⁶⁰Cu in the f7/2–p3/2 shell model with a Gaussian force, spin 1

⁶⁰Cu is modelled as nine protons and eleven neutrons outside an inert ⁴⁰Ca core, in the finite basis of the orbits 0f7/2 and 1p3/2 at ε = 0 and 2.1 MeV. They interact only through the force v exp(−r₁₂²/(0.8 b)²), for oscillator orbitals of length b, with v = −40, −40, 0 and 0 MeV in triplet-even, singlet-even, triplet-odd and singlet-odd states. Bound E, the lowest of the 23 levels with spin I = 1.

Bounds are rounded outwards (lower ones down, upper ones up). Gaps come from the printed numbers.

Diagonal elements of the interaction V, in MeV:
f7/2–f7/2, J = 0…7: −1.91, −1.08, −0.66, −0.68, −0.33, −0.67, −0.22, −1.55
f7/2–p3/2, J = 2…5: −0.66, −0.76, −0.25, −1.48 (T = 0) and −0.97, −0.11, −0.35, 0 (T = 1)
p3/2–p3/2, J = 0…3: −1.57, −0.97, −0.46, −1.38
Between J = 0 pairs in f7/2, p3/2, V ≈ [−1.91, −0.68; −0.68, −1.57].

Average over all determinants of protons (f7/2)⁸ (p3/2)¹, neutrons (f7/2)⁸ (p3/2)³. Pair counts times means of the unrounded V, isospin 0 then 1, are 36·(−1.0732) + 84·(−0.3950) for f7/2–f7/2, 16·(−0.8471) + 48·(−0.2742) for f7/2–p3/2 and 1.875·(−1.2597) + 4.125·(−0.6453) for p3/2–p3/2. With Σε = 8.4, this centroid, taken without regard to spin, is −95.15.

H is the sum over 190 pairs of V + (ε₁ + ε₂)/19, whose lowest eigenvalues, with their (J, T), are at least −2.367 (0, 1), −1.660 (5, 0), −1.549 (7, 0) and −1.519 (3, 0). So E ≥ 190·(−2.367) ≥ −449.73.

Minimizing ⟨H⟩ over two-body density matrices that obey necessary conditions gives a lower bound. Coupled to good angular momentum, the matrix has 30 entries, with ⟨I²⟩ = 2 (which fixes the spin only on average) and ⟨T²⟩ ≥ 2. D, Q and G require ⟨O†O⟩ ≥ 0 for O = aa, a†a† and a†a, and T1 and T2 require ⟨O†O + OO†⟩ ≥ 0 for a†a†a† and a†a†a, in blocks labelled by the rank and isospin of O. Where a row's optimum clearly violates a block not yet imposed, one is named. The last row gives up isospin averaging, to fix exactly Z = 9 valence protons.
conditions | blocks, largest size | E ≥ | gap | violated eigenvalue | time
D | 12, 3 | −343.32 | 10178% | G(1, 0): −26 | 20 ms
DQ | 24, 3 | −100.20 | 214% | G(3, 0): −0.46 | 20 ms
DG | 28, 4 | −100.23 | 215% | Q(4, 0): −0.20 | 30 ms
DQG | 40, 4 | −97.46 | 102% | T2(5/2, 1/2): −0.038 | 40 ms
+T1 | 58, 12 | −97.46 | 102% | T2(5/2, 1/2): −0.038 | 70 ms
+T2 | 79, 34 | −97.22 | 92% | – | 0.3 s
+sharp Z | 86, 68 | −96.32 | 55% | – | 2 s
From above, diagonalization (266 states, 0.3 s) gives −94.98. So −96.32 ≤ E ≤ −94.98 MeV, with the lower bound from the +sharp Z row, whose own certificate isn't printed. Gaps to that upper bound are shares of 2.44 MeV, the depth of V's lowest eigenvalue.

In the trial state, the DQG certificate's squares make up its gap of 2.48 MeV (G 90%, Q 10%). Of its 16 G blocks, these matter most. Listed, from unrounded values, are the lowest eigenvalue at the DQ optimum, the MeV lost if the block is dropped, its squares' value in the trial state, and the main transitions in its leading square.
block | eigenvalue | loss | value | transitions
(3, 0) | −0.46 | 1.0 | 1.98 | 83% p3/2→p3/2, 9% p3/2→f7/2, 8% f7/2→f7/2
(5, 0) | −0.07 | 0.044 | 0.18 | 89% p3/2→f7/2, 6% f7/2→f7/2, 5% f7/2→p3/2
(2, 0) | −0.09 | 0.035 | 0.04 | 91% p3/2→f7/2, 8% f7/2→p3/2
(1, 0) | −0.27 | 0.010 | 0.01 | 100% f7/2→f7/2

The orbits' occupations (uncertified), and the number of pairs in the fullest J = 0 isotriplet:
optimum | f7/2 | p3/2 | pairs
DQ | 15.15 | 4.85 | 5.12
DQG | 15.55 | 4.45 | 3.35
+T1 | 15.55 | 4.45 | 3.35
+T2 | 15.66 | 4.34 | 3.15
diagonalization | 15.87 | 4.13 | 2.97

The lowest level of each of these spins, with the same H, has these two lower bounds and upper bound:
I | DQG | +T2, proton number fixed exactly | E ≤
0 | −97.50 | −95.84 | −94.19
1 | −97.46 | −96.32 | −94.98
2 | −97.35 | −96.29 | −95.87
3 | −97.11 | −96.07 | −95.42
4 | −96.64 | −95.67 | −93.93
5 | −96.04 | −95.08 | −94.07
6 | −95.32 | −94.35 | −92.39
These figures can't order I = 1 or 3 against I = 2. Above the I = 2 level, I = 0 lies at 0.03 to 2.10, I = 5 lies at 0.79 to 2.22 and I = 4 lies at 0.20 to 2.36 MeV, and I = 6 lies above it too.